Delsarte–Yudin bounds for 9 particles on the sphere S² with the flat-topped repulsion exp(−r³)

N = 9 classical particles lie on the unit sphere in ℝ³, and r is the chord between two. The energy E sums exp(−r³) over all 36 pairs, and E₀ is its minimum. Particles may coincide.

Bounds are rounded outwards (lower ones down, upper ones up). Gaps and the slack on the trial come from the printed bounds, and shares of the slack are rounded so that they add up.

Write exp(−r³) as f(t), with t = x·y = 1 − r²/2. The zonal polynomials of S² are P₁ = t, P₂ = (3t² − 1)/2, P₃ = (5t³ − 3t)/2, P₄ = (35t⁴ − 30t² + 3)/8, P₅ = (63t⁵ − 70t³ + 15t)/8, … By the addition theorem, each structure factor S_k = 1 + (2/9) Σ_pairs P_k(t) is a sum of squares. For h = Σ c_k P_k,
E = 40.5 c₀ − 4.5 h(1) + Σ_pairs (f − h) + 4.5 Σ_(k≥1) c_k S_k,
so E₀ ≥ 40.5 c₀ − 4.5 h(1) if h ≤ f and c₁, c₂, … ≥ 0. Numerically f = 0.226 + 0.454 P₁ + 0.325 P₂ + 0.0938 P₃ − 0.0271 P₄ − 0.0398 P₅ − 0.0197 P₆ + … The negative P₄ term rules out h = f.

Linear programs find h, and interval arithmetic proves h ≤ f. The dual optimum (uncertified) gives a particle w partners at each contact point t, and its first negative S_k shows the least degree worth trying next.
degree | t (w) with w ≥ 0.01 | f(t) | lower bound | next S_k ≤ −0.002 (k ≤ 30) | seconds
1 | −0.125 (8) | 0.034 | 1.23 | S₂ = −2.8 | 0.02
2 | −1 (1.9), 0.143 (6.1) | 0.0003, 0.106 | 2.92 | S₃ = −2.1 | 0.03
3 | −0.798 (2.5), 0.144 (5.2), 1 (0.28) | 0.001, 0.106, 1 | 3.740 | S₆ = −0.67 | 0.03
6 | −1 (0.23), −0.752 (2.5), 0.162 (5.1), 1 (0.25) | 0.0003, 0.001, 0.114, 1 | 3.751 | S₇ = −0.27 | 0.03
8 | −0.889 (1.1), −0.689 (1.6), 0.16 (5.1), 1 (0.26) | 0.001, 0.002, 0.113, 1 | 3.755 | S₂₀ = −0.21 | 0.04
20 | −0.897 (0.86), −0.811 (0.35), −0.683 (1.5), 0.16 (5.1), 1 (0.26) | 0.001, 0.001, 0.002, 0.113, 1 | 3.755 | – | 0.05

The best of 300 descents has, numerically, the point group D3h and 2 kinds of site (6 + 3). Its pairs lie at t = −0.744 (×6), −0.716 (×6), −1/2 (×3), 0.026 (×3), 0.231 (×6), 0.358 (×12), where f = 0.001486, 0.001731, 0.005538, 0.06592, 0.1482, 0.2335 (at the unrounded t). Its S_k start 0, 0.0015, 0.044, 0.20, 3.3, 1.0. Its verified energy gives 3.755 ≤ E₀ ≤ 3.926. Relative to the upper bound, the gap is 69% at degree 1, 26% at 2, 4.7% at 3, 4.5% at 6, 4.4% at 8 and 4.4% at 20.

A short certificate is exactly
h = 0.2031 + 0.413 P₁ + 0.293 P₂ + 0.09 P₃,
with h ≤ f proved on 16 subintervals. It has h(1) = 0.9991 against f(1) = 1, so E₀ ≥ 3.729. Its slack on the trial is 0.197. From unrounded values, the S_k supply 10.1% of that, including S₃ (9.1%). The table shares out the rest, assigning the trial's pairs to the nearest local minimum of f − h.
t | P₁, P₂, P₃ | f | h | pairs | share of slack
−0.797 | −0.797, 0.453, −0.07 | 0.0011 | 0.0003 | 15 | 17.4%
0.146 | 0.146, −0.468, −0.211 | 0.1073 | 0.1073 | 21 | 72.5%
1 | 1, 1, 1 | 1.0000 | 0.9991 | 0 | 0%

The same h gives E₀ ≥ 0.10155N² − 0.49955N for every N.
N | lower | trial's sites × occupancy | upper
7 | 1.479 | 7×1 | 1.582
8 | 2.5028 | 8×1 | 2.6010
9 | 3.729 | 9×1 | 3.926
10 | 5.159 | 10×1 | 5.539
11 | 6.792 | 4×2 + 3×1 | 7.269